Counting the levels of Li²⁺ beside an antiproton under −2/9 at R = 12

An electron in ℝ³ has H = −½Δ − 3/r_A + 1/r_B in atomic units, with A and B fixed 12 apart. How many states, not counting spin, lie below E = −2/9?

Intervals for energies are rounded outwards (lower ends down, upper ends up). The percentage comes from the printed numbers.

The united atom, of charge 2, has n < 3 there, or 1 + 4 = 5 states. Separate atoms, each shifted by the other charge over R, have 1 + 4 + 9 = 14 on A under −11/36. The classical phase space holds 19.3. None of this is a proof.

With ξ = (r_A+r_B)/12, η = (r_B−r_A)/12 and axial angular momentum ±m, 2r_Ar_B(H + 2/9) splits into
X = −∂(ξ²−1)∂ + m²/(ξ²−1) + 16(ξ²−1) − 24ξ and Y = −∂(1−η²)∂ + m²/(1−η²) + 16(1−η²) − 48η.
Its positive prefactor keeps the number of negative directions, so each pair of eigenvalues with αᵢ + βⱼ < 0 is one level under −2/9, whose united-atom name has l = j+m and n = i+l+1. On Laguerre and Legendre series X and Y are diagonal plus squares. Dropping all squares gives αᵢ ≥ 8(2i+m+1) − m²/4 − 30 and βⱼ ≥ l(l+1) − 48. Keeping the squares among the first N and L coefficients raises these floors, and setting the other coefficients to zero gives ceilings. That brackets the number of levels at each m:
N | L | m=0 | m=1 | m=2 | m≥3 | states | time
0 | 0 | 0–28 | 0–21 | 0–13 | 0–12 | 0–120 | 1 ms
2 | 3 | 3–21 | 2–14 | 1–6 | 0–4 | 9–69 | 9 ms
3 | 5 | 5–14 | 3–8 | 1–3 | 0–1 | 13–38 | 10 ms
4 | 7 | 7–10 | 3–5 | 1 | 0 | 15–22 | 10 ms
5 | 9 | 7 | 3 | 1 | 0 | 15 | 10 ms

Here are the eigenvalues, each certified to a unit in its last place, and the last β with which each α has a negative sum. All of them grow with m, so the first empty m ends the list.
m = 0: α = −18.3, −3.9, 14.2, 35.4, 59.0, …; β = −36.1, −13.1, 7.4, 24.9, …. −18.3 pairs up to 7.4 (1sσ to 3dσ); −3.9 pairs up to −13.1 (2sσ, 3pσ); 14.2 pairs up to −36.1 (3sσ); 35.4 pairs up to −36.1 (4sσ).
m = 1: α = −12.25, 4.25, 24.00, …; β = −23.82, −2.03, 17.08, …. −12.25 pairs up to −2.03 (2pπ, 3dπ); 4.25 pairs up to −23.82 (3pπ).
m = 2: α = −6.0, 12.4, …; β = −11.2, 9.4, …. −6.0 pairs up to −11.2 (3dδ).
m = 3: α = 0.4, …; β = 1.9, …. No sum is negative.
That makes exactly 7 + 2×(3 + 1) = 15 states.

Compared with the united atom, 3pπ, 3pσ, 3dσ, 3dδ, 3sσ, 3dπ and 4sσ have sunk below −2/9. The last level in is 4sσ, in [−0.2263, −0.2262], and the first out is 4pπ, in [−0.2211, −0.2210]. Phase space was 29% too high.

At R = 6, X's last terms become 4(ξ²−1) − 12ξ, and Y's 4(1−η²) − 24η.
m = 0: α = −10.6, −3.8, 6.4, 19.0, …; β = −16.6, −2.5, 9.6, 19.0, …. −10.6 pairs up to 9.6 (1sσ to 3dσ); −3.8 pairs up to −2.5 (2sσ, 3pσ); 6.4 pairs up to −16.6 (3sσ).
m = 1: α = −8.5, 0.5, 12.0, …; β = −8.9, 4.4, 15.5, …. −8.5 pairs up to 4.4 (2pπ, 3dπ); 0.5 pairs up to −8.9 (3pπ).
m = 2: α = −6.0, 4.6, …; β = −0.6, 12.0, …. −6.0 pairs up to −0.6 (3dδ).
m = 3: α = −3.3, …; β = 8.5, …. No sum is negative.
That makes exactly 6 + 2×(3 + 1) = 14 states. From R = 12, the list loses 4sσ.

At R = 24, X's last terms become 64(ξ²−1) − 48ξ, and Y's 64(1−η²) − 96η.
m = 0: α = −34.1, −4.0, 30.1, 67.6, 108.1, …; β = −75.6, −36.1, 0.3, 33.2, 62.2, …. −34.1 pairs up to 33.2 (1sσ to 4fσ); −4.0 pairs up to 0.3 (2sσ to 4dσ); 30.1 pairs up to −36.1 (3sσ, 4pσ); 67.6 pairs up to −75.6 (4sσ).
m = 1: α = −20.1, 12.1, 48.0, 87.1, …; β = −55.1, −17.0, 17.7, 48.8, …. −20.1 pairs up to 17.7 (2pπ to 4fπ); 12.1 pairs up to −17.0 (3pπ, 4dπ); 48.0 pairs up to −55.1 (4pπ).
m = 2: α = −6.0, 28.2, 65.8, …; β = −34.2, 2.3, 35.4, …. −6.0 pairs up to 2.3 (3dδ, 4fδ); 28.2 pairs up to −34.2 (4dδ).
m = 3: α = 8.2, 44.3, …; β = −13.2, 21.9, …. 8.2 pairs up to −13.2 (4fφ).
m = 4: α = 22.5, …; β = 8.2, …. No sum is negative.
That makes exactly 10 + 2×(6 + 3 + 1) = 30 states. From R = 12, the list gains 4fφ, 4fδ, 4fπ, 4fσ, 4dδ, 4dπ, 4dσ, 4pπ and 4pσ.